¹¹B in the p3/2–p1/2 shell model with a contact force, spin 7/2

¹¹B is modelled as three protons and four neutrons outside an inert ⁴He core, in the finite basis of the orbits 0p3/2 and 0p1/2 at ε = 0 and 3 MeV. They interact only through the contact force −C b³ δ(r₁ − r₂), for oscillator orbitals of length b, with C = 40 MeV for pairs of isospin 0 and 50 MeV for isospin 1. Bound E, the lowest of the 9 levels with spin I = 7/2.

Bounds are rounded outwards (lower ones down, upper ones up). Gaps come from the printed numbers, and each set of other percentages is rounded to sum to 100%, counting any unlisted rest.

Diagonal elements of the interaction V, in MeV:
p3/2–p3/2, J = 0…3: −2.65, −1.27, −0.53, −1.27
p3/2–p1/2, J = 1, 2: −2.12, −1.27 (T = 0) and 0, −1.06 (T = 1)
p1/2–p1/2, J = 0, 1: −1.32, −1.06
Between J = 0 pairs in p3/2, p1/2, V ≈ [−2.65, −1.87; −1.87, −1.32].

Average over all determinants of protons (p3/2)³, neutrons (p3/2)⁴. Pair counts times means of the unrounded V, isospin 0 then 1, are 7.5·(−1.270) + 13.5·(−0.882) for p3/2–p3/2. With Σε = 0, this centroid, taken without regard to spin, is −21.43.

H is the sum over 21 pairs of V + (ε₁ + ε₂)/6, whose lowest eigenvalues, with their (J, T), are at least −3.687 (0, 1), −2.865 (1, 0), −1.293 (2, 1) and −1.270 (3, 0). So E ≥ 21·(−3.687) ≥ −77.43. By Sasaki's bound one pair state holds at most (7 − 1)/2 = 3 pairs, so filling the multiplets gives E ≥ 9·(−3.687) + 9·(−2.865) + 3·(−1.293) ≥ −62.85.

Minimizing ⟨H⟩ over two-body density matrices that obey necessary conditions gives a lower bound. Coupled to good angular momentum, the matrix has 15 entries, with ⟨I²⟩ = 63/4 (which fixes the spin only on average) and ⟨T²⟩ ≥ 3/4. D, Q and G require ⟨O†O⟩ ≥ 0 for O = aa, a†a† and a†a, and T1 and T2 require ⟨O†O + OO†⟩ ≥ 0 for a†a†a† and a†a†a, in blocks labelled by the rank and isospin of O. Where a row's optimum clearly violates a block not yet imposed, one is named.
conditions | blocks, largest size | E ≥ | gap | violated eigenvalue | time
D | 6, 3 | −45.57 | 657% | G(1, 0): −1.6 | 20 ms
DQ | 12, 3 | −28.27 | 221% | G(1, 0): −1.3 | 30 ms
DG | 14, 4 | −22.18 | 68% | Q(0, 1): −0.15 | 30 ms
DQG | 20, 4 | −21.34 | 47% | T2(1/2, 1/2): −0.23 | 30 ms
+T1 | 27, 5 | −20.35 | 22% | T2(1/2, 1/2): −0.094 | 50 ms
+T2 | 36, 17 | −19.98 | 13% | – | 90 ms
From above, diagonalization (11 states, 20 ms) gives −19.48. So −19.98 ≤ E ≤ −19.48 MeV, with the lower bound from the +T2 row, whose own certificate isn't printed. Gaps to that upper bound are shares of 3.97 MeV, the depth of V's lowest eigenvalue.

In the trial state, the DQG certificate's squares make up its gap of 1.86 MeV (G 80%, Q 20%). Of its 8 G blocks, these matter most. Listed, from unrounded values, are the lowest eigenvalue at the DQ optimum, the MeV lost if the block is dropped, its squares' value in the trial state, and the main transitions in its leading square.
block | eigenvalue | loss | value | transitions
(1, 0) | −1.28 | 2.8 | 0.80 | 67% p1/2→p3/2, 15% p3/2→p1/2, 9% p3/2→p3/2
(1, 1) | −0.35 | 0.34 | 0.39 | 70% p1/2→p3/2, 14% p3/2→p3/2, 13% p3/2→p1/2
(0, 1) | −0.50 | 0.12 | 0.12 | 99% p3/2→p3/2
(2, 0) | −0.39 | 0.0092 | 0.16 | 73% p1/2→p3/2, 27% p3/2→p1/2

The orbits' occupations (uncertified), and the number of pairs in the fullest J = 0 isotriplet:
optimum | p3/2 | p1/2 | pairs
DQ | 5.00 | 2.00 | 5.24
DQG | 5.55 | 1.45 | 2.01
+T1 | 5.69 | 1.31 | 1.72
+T2 | 5.70 | 1.30 | 1.48
diagonalization | 5.72 | 1.28 | 1.35

With ⟨H⟩ ≤ −19.48 added, the last rung proves that the lowest state has, on average, 5.35 to 5.96 nucleons in p3/2 and 1.04 to 1.65 in p1/2. So p3/2 holds at least 1.04 fewer than the 7 of simple filling.